Temple's bound with a proved gap for a 12-site piece of the triangular lattice in the Hubbard model

The sites, with one orbital each, lie on a triangular grid:

 1   2
   3   4           5
     6   7   8   9
      10  11  12

The 20 nearest-neighbour bonds are 1–2–3–4, 6–7–8–9, 10–11–12, 1–3, 2–4, 3–6, 4–6, 4–7, 5–9, 6–10, 7–10, 7–11, 8–11, 8–12 and 9–12. The Hamiltonian is H = −t Σ hᵢⱼ + U Σ nᵢ↑nᵢ↓, where hᵢⱼ = Σσ (c†ᵢσ cⱼσ + h.c.) hops along a bond. Here t = 1 and U = 3, so energies are in units of t.

With six electrons and total spin 1, this finite lattice model has 23,166 multiplets, with energies E₀ ≤ E₁ ≤ …. We bound E₀ from both sides, using only products of the Hamiltonian with vectors.

Bounds are rounded outwards: lower ones (including Temple's ρ) down, and upper ones (the mean energies) up. Differences and percentages come from the printed numbers.

Temple's inequality says that a state with mean energy m and variance σ² gives E₀ ≥ m − σ²/(ρ − m), provided that m < ρ ≤ E₁. It follows from ⟨(H − E₀)(H − ρ)⟩ ≥ 0. A Ritz value for E₁ is an upper bound, so it can't serve as ρ. But the repulsion is positive, so no level Eⱼ falls as U grows, and at U = 0 all are known. The one-electron levels are −3.7435, −2.8024, −1.7338, −0.6916, −0.1240, 0.3171, 0.6349, 1, 1.3318, 1.6839, 2.0398 and 2.0878. Listing their occupations from the lowest up, the free triplets begin:

level | occupations | energy
E₀ | 2211 | −15.5172
E₁ | 22101 | −14.9496
E₂ | 221001 | −14.5085
E₃ | 2121 | −14.4486
E₄ | 2210001 | −14.1907
E₅ | 22011 | −13.9074
E₆ | 21201 | −13.8810
E₇ | 22100001 | −13.8256
E₈ | 1221 | −13.5075

The free E₁ gives ρ = −14.950, but at U = 3 the best trial state has m = −14.04943445, which is above it. So start from E₈ ≥ −13.508 and raise U in steps, with the start and the steps planned from the numerical low spectrum up to the final U. Eⱼ ≥ x means that at most j levels lie below x, so finding i of them in a window under x leaves at most j − i below the window, there and at all larger U. Residuals verify each value to 10⁻⁴ (1 s in all, without the planning).

U | known | eigenvalues found below that | conclusion
0.45 | E₈ ≥ −13.508 | −13.5345, −13.5859, −13.6424 | E₅ ≥ −13.643
0.8 | E₅ ≥ −13.643 | −13.6658 | E₄ ≥ −13.666
1.3 | E₄ ≥ −13.666 | −13.6913, −13.7010 | E₂ ≥ −13.702
2.3 | E₂ ≥ −13.702 | −13.7236 | E₁ ≥ −13.724

So ρ = −13.724 is valid at U = 3, whereas such a chain from E₅ or E₇ is estimated to end near −13.97 or −13.95. The trial states are Lanczos vectors grown from the free ground triplet, which has Σ⟨nᵢ↑nᵢ↓⟩ = 0.0295 + 0.0563 + 0.0779 + 0.0603 + 0.0054 + 0.0659 + 0.0664 + 0.0718 + 0.0530 + 0.0261 + 0.0820 + 0.0513 = 0.6459, and so m ≈ −15.5172 + 3×0.6459. The tridiagonal matrix begins with −13.58, −4.72, −1.27, −1.85, −3.75 on its diagonal and 1.95, 2.91, 6.23, 5.82 beside it. Lehmann's bound is Temple's for the vector of the same Krylov space that makes it highest. Widths are shares of the 0.470 that m gains in all.

Lanczos steps | m ≥ E₀ | σ² | ρ − m | Temple | width | Lehmann | width
0 | −13.579 | 3.82 | −0.145 | no bound | – | no bound | –
1 | −13.991 | 0.360 | 0.267 | −15.34 | 287% | −15.24 | 266%
2 | −14.021 | 0.0980 | 0.297 | −14.36 | 72% | −14.28 | 55%
3 | −14.032 | 0.0415 | 0.308 | −14.17 | 29% | −14.119 | 19%
4 | −14.038 | 0.0348 | 0.314 | −14.15 | 24% | −14.085 | 10%
6 | −14.045 | 0.0123 | 0.321 | −14.084 | 8.3% | −14.060 | 3.2%
8 | −14.0480 | 0.00463 | 0.3240 | −14.063 | 3.2% | −14.0528 | 1.0%
10 | −14.04898 | 0.00204 | 0.32498 | −14.0553 | 1.3% | −14.0508 | 0.39%
12 | −14.04932 | 0.000533 | 0.32532 | −14.0510 | 0.36% | −14.04993 | 0.13%
15 | −14.049420 | 0.000069 | 0.325420 | −14.04964 | 0.047% | −14.049512 | 0.020%
20 | −14.04943445 | 0.00000181 | 0.32543445 | −14.049441 | 0.0014% | −14.049438 | 0.00076%

Taking E₀ ≈ −14.04943445, after two steps the upper bound is off by 0.028 and Temple's by 0.31. The inequality allows the admixed states to sit at ρ, 0.325 above E₀, while their typical excitation energy σ²/(m − E₀) is 0.0980/0.028 ≈ 3.5. The numerical E₁ ≈ −13.447 in place of ρ would narrow Temple's last bracket by a factor of 1.85. Temple's last bound is −14.049441, and Lehmann's best gives −14.049438 ≤ E₀ ≤ −14.04943445. This triplet is nondegenerate, with the next at least 0.32543445 higher.